Building Bazley's bound for ¹Σ⁺, ³Σ⁺ and ³Π in Li₃He⁹⁺ (line, R = 1 bohr)

Two electrons move in the continuum around fixed nuclei: Li(1), Li(2), He and Li(3) lie on a line in that order, with spacing R, where R = 1. In atomic units Ĥ = h₁ + h₂ + 1/r₁₂, with h = −∇²/2 − 3/r_Li(1) − 3/r_Li(2) − 2/r_He − 3/r_Li(3). Energies omit the nuclear repulsion, 2·6/1 + 9/1 + 6/2 + 9/2 + 9/3 = 31.5. The point group is C∞v, of whose rotations about the z axis only multiples of 45° are used to sort the states. In each of the sectors ¹Σ⁺ (totally symmetric), ³Σ⁺ and ³Π (transforming like x), the levels are E₀ ≤ E₁ ≤ …, with each multiplet counted once. Which configurations carry the lower bound on E₀?

Bounds are rounded outwards (lower ones down, upper ones up). Gaps and percentages come from the printed numbers.

The states of h below −2.97 are counted by the eigenvalues above 1 of its Birman–Schwinger kernel. Expanding that in 2024 Sturmians, with a bound on the rest, shows that eigenvalue number 25 is at most 0.979, so there are only 24: 10×σ + 5×π + 2×δ. Gaussian orbitals |i⟩ approximate those, and π + 2×σ more, marked °, allow for correlation. Bounds on their residuals prove h ≥ Σ eᵢ|i⟩⟨i| − 2.97(1 − P), where P projects on all 28. These are the main ones used below, with their radius about the centre of charge, their mean inverse distance from each kind of centre (which shows where they sit) and their e:

orbital | √⟨r²⟩ | ⟨1/r_Li(1)⟩ | ⟨1/r_Li(2)⟩ | ⟨1/r_He⟩ | ⟨1/r_Li(3)⟩ | e
1σ | 0.831 | 1.26 | 2.73 | 1.04 | 0.51 | −11.221
2σ | 1.30 | 0.96 | 0.80 | 1.52 | 1.75 | −9.608
3σ | 1.43 | 2.05 | 1.22 | 0.78 | 1.18 | −8.932
4σ | 1.24 | 0.81 | 1.21 | 1.77 | 1.53 | −7.443
1π | 1.2 | 0.74 | 1.09 | 0.89 | 0.55 | −6.231
2π | 1.5 | 0.67 | 0.74 | 0.84 | 0.75 | −5.195
5σ | 1.5 | 0.68 | 0.91 | 0.79 | 0.49 | −5.096
6σ | 2.0 | 0.80 | 0.75 | 0.66 | 0.63 | −4.309
3π | 1.9 | 0.69 | 0.69 | 0.67 | 0.66 | −4.144
4π | 2.2 | 0.49 | 0.61 | 0.55 | 0.45 | −3.560
12σ° | 1.6 | 1.29 | 2.61 | 0.84 | 0.55 | −1.403

Without repulsion a configuration has its bare energy, the sum of its e. A state with an electron outside P is only known to lie above −11.221 − 2.97 = −14.191, a ceiling on every bound from these orbitals. Bazley's projection restores part of the repulsion: by Cauchy–Schwarz, 1/r₁₂ is at least the operator that is (Q r₁₂ Q)⁻¹ on a set Q of configurations and 0 elsewhere, so that replacement lowers every level. A bound is set either by an eigenvalue of the matrix inside Q or by something left outside. Q starts from the lowest configuration. Each later step adds the lowest one outside if that holds the bound down, and otherwise the one that gains most at that step. The first few give a certificate: with their bare energies D on a diagonal and a rounded matrix M ≥ Q r₁₂ Q, completing squares in D + M⁻¹ − x leaves as many negative ones as there are eigenvalues below x. That is done with the exact M⁻¹ and shown rounded, without terms under 0.0005, and rounding M and x can leave it a little below the table's row for the same configurations. The conclusions use each table's last row, and not these short certificates.

¹Σ⁺ has 12·13/2 (σ⊗σ) + 6·7/2 (π⊗π) + 2·3/2 (δ⊗δ) = 102 configurations. From above, 256 correlated Gaussians give −20.9233, which leaves 1.5187 to recover from bare (1σ)².

added to Q | its bare energy | bound set by | E₀ ≥ | recovered
(1σ)² | −11.221 − 11.221 = −22.442 | Q's matrix | −21.217 | 80.7%
1σ 3σ | −11.221 − 8.932 = −20.153 | Q's matrix | −21.187 | 82.6%
1σ 4σ | −11.221 − 7.443 = −18.664 | Q's matrix | −21.158 | 84.5%
1σ 5σ | −11.221 − 5.096 = −16.317 | Q's matrix | −21.143 | 85.5%
(2σ)² | −9.608 − 9.608 = −19.216 | Q's matrix | −21.136 | 86.0%
(3σ)² | −8.932 − 8.932 = −17.864 | Q's matrix | −21.124 | 86.8%
1σ 12σ° | −11.221 − 1.403 = −12.624 | Q's matrix | −21.116 | 87.3%
all 102 |  | Q's matrix | −21.042 | 92.2%

For the first three, with x = −21.16:

rows of M | rows of M⁻¹, to four decimals | diagonal of D + M⁻¹ − x
0.817  −0.208  −0.155 | 1.3285  0.2643  0.1959 | 0.0465
−0.208  1.264  −0.295 | 0.2643  0.8832  0.2081 | 1.8902
−0.155  −0.295  1.449 | 0.1959  0.2081  0.7535 | 3.2495

The quadratic form is about 3.249(v₃ + 0.060v₁ + 0.064v₂)² + 1.877(v₂ + 0.134v₁)² + 0.0009v₁². Outside Q nothing is below 1σ 2σ at −20.829, so E₀ ≥ −21.16, against the table's −21.158.

³Σ⁺ has 12·11/2 (σ⊗σ) + 6·5/2 (π⊗π) + 2·1/2 (δ⊗δ) = 82 configurations. From above, 256 correlated Gaussians give −20.1759, which leaves 0.6531 to recover from bare 1σ 2σ.

added to Q | its bare energy | bound set by | E₀ ≥ | recovered
1σ 2σ | −11.221 − 9.608 = −20.829 | Q's matrix | −20.246 | 89.3%
2σ 3σ | −9.608 − 8.932 = −18.540 | Q's matrix | −20.224 | 92.6%
1σ 4σ | −11.221 − 7.443 = −18.664 | Q's matrix | −20.213 | 94.3%
3σ 4σ | −8.932 − 7.443 = −16.375 | Q's matrix | −20.206 | 95.4%
1σ 3σ | −11.221 − 8.932 = −20.153 | Q's matrix | −20.205 | 95.5%
1σ 6σ | −11.221 − 4.309 = −15.530 | Q's matrix | −20.204 | 95.7%
1π 2π | −6.231 − 5.195 = −11.426 | Q's matrix | −20.203 | 95.9%
all 82 |  | Q's matrix | −20.196 | 96.9%

For the first three, with x = −20.214:

rows of M | rows of M⁻¹, to four decimals | diagonal of D + M⁻¹ − x
1.714  −0.426  −0.269 | 0.6264  0.1084  0.1020 | 0.0114
−0.426  2.337  0.133 | 0.1084  0.4488  −0.0202 | 2.1228
−0.269  0.133  1.511 | 0.1020  −0.0202  0.6817 | 2.2317

The quadratic form is about 2.232(v₃ + 0.046v₁ − 0.009v₂)² + 2.123(v₂ + 0.051v₁)² + 0.0011v₁². Outside Q nothing is below 1σ 3σ at −20.153, so E₀ ≥ −20.214, against the table's −20.213.

³Π has 12·6 (σ⊗π) + 6·2 (π⊗δ) = 84 configurations. From above, 256 correlated Gaussians give −16.5941, which leaves 0.8579 to recover from bare 1σ 1π.

added to Q | its bare energy | bound set by | E₀ ≥ | recovered
1σ 1π | −11.221 − 6.231 = −17.452 | Q's matrix | −16.696 | 88.1%
1σ 4π | −11.221 − 3.560 = −14.781 | Q's matrix | −16.687 | 89.2%
1σ 3π | −11.221 − 4.144 = −15.365 | Q's matrix | −16.678 | 90.2%
1π 5σ | −6.231 − 5.096 = −11.327 | Q's matrix | −16.671 | 91.0%
2σ 2π | −9.608 − 5.195 = −14.803 | Q's matrix | −16.665 | 91.7%
3σ 1π | −8.932 − 6.231 = −15.163 | Q's matrix | −16.661 | 92.2%
1σ 2π | −11.221 − 5.195 = −16.416 | Q's matrix | −16.658 | 92.6%
all 84 |  | Q's matrix | −16.638 | 94.9%

For the first three, with x = −16.679:

rows of M | rows of M⁻¹, to four decimals | diagonal of D + M⁻¹ − x
1.323  −0.206  −0.199 | 0.7795  0.0733  0.0815 | 0.0065
−0.206  2.165  0.022 | 0.0733  0.4688  0.0023 | 2.3668
−0.199  0.022  1.883 | 0.0815  0.0023  0.5397 | 1.8537

The quadratic form is about 2.367(v₂ + 0.031v₁ + 0.001v₃)² + 1.854(v₃ + 0.044v₁)² + 0.0007v₁². Outside Q nothing is below 1σ 2π at −16.416, so E₀ ≥ −16.679, against the table's −16.678.

Taking out of the full Q every configuration with an orbital of one symmetry lowers the bounds by:

orbitals | ¹Σ⁺ | ³Σ⁺ | ³Π
σ | 1.400 (to bare (1σ)²) | 0.633 (to bare 1σ 2σ) | 0.814 (to bare 1σ 1π)
π | 0.014 | 0.001 | 0.814 (to bare 1σ 1π)
δ | under 0.001 | under 0.001 | 0.003

The full bounds took 51 s. In the vector that attains each (uncertified), the slack comes from the projected repulsion and from replacing h by e. Those two parts reach from the unrounded bound up to that vector's own true energy, and so need not add up to the gap to the Gaussians' upper bound. That gap is also given relative to the ionization energy (the ion's ground energy, from a separate trial function, less this level's upper bound: −11.214 + 20.923 = 9.709 for ¹Σ⁺, −11.214 + 20.175 = 8.961 for ³Σ⁺, −11.214 + 16.594 = 5.380 for ³Π).

sector | leading weights | true − projected repulsion | ⟨h₁ + h₂⟩ − bare | gap
¹Σ⁺ | (1σ)² 0.956, 1σ 3σ 0.020, 1σ 2σ 0.012 | 1.4115 − 1.2855 = 0.1260 | 0.0143 | 0.1187 (1.2%)
³Σ⁺ | 1σ 2σ 0.969, 1σ 3σ 0.023, 2σ 3σ 0.0039 | 0.6075 − 0.6008 = 0.0067 | 0.0136 | 0.0201 (0.22%)
³Π | 1σ 1π 0.983, 1σ 2π 0.010, 1σ 3π 0.0019 | 0.8297 − 0.7877 = 0.0420 | 0.0089 | 0.0439 (0.82%)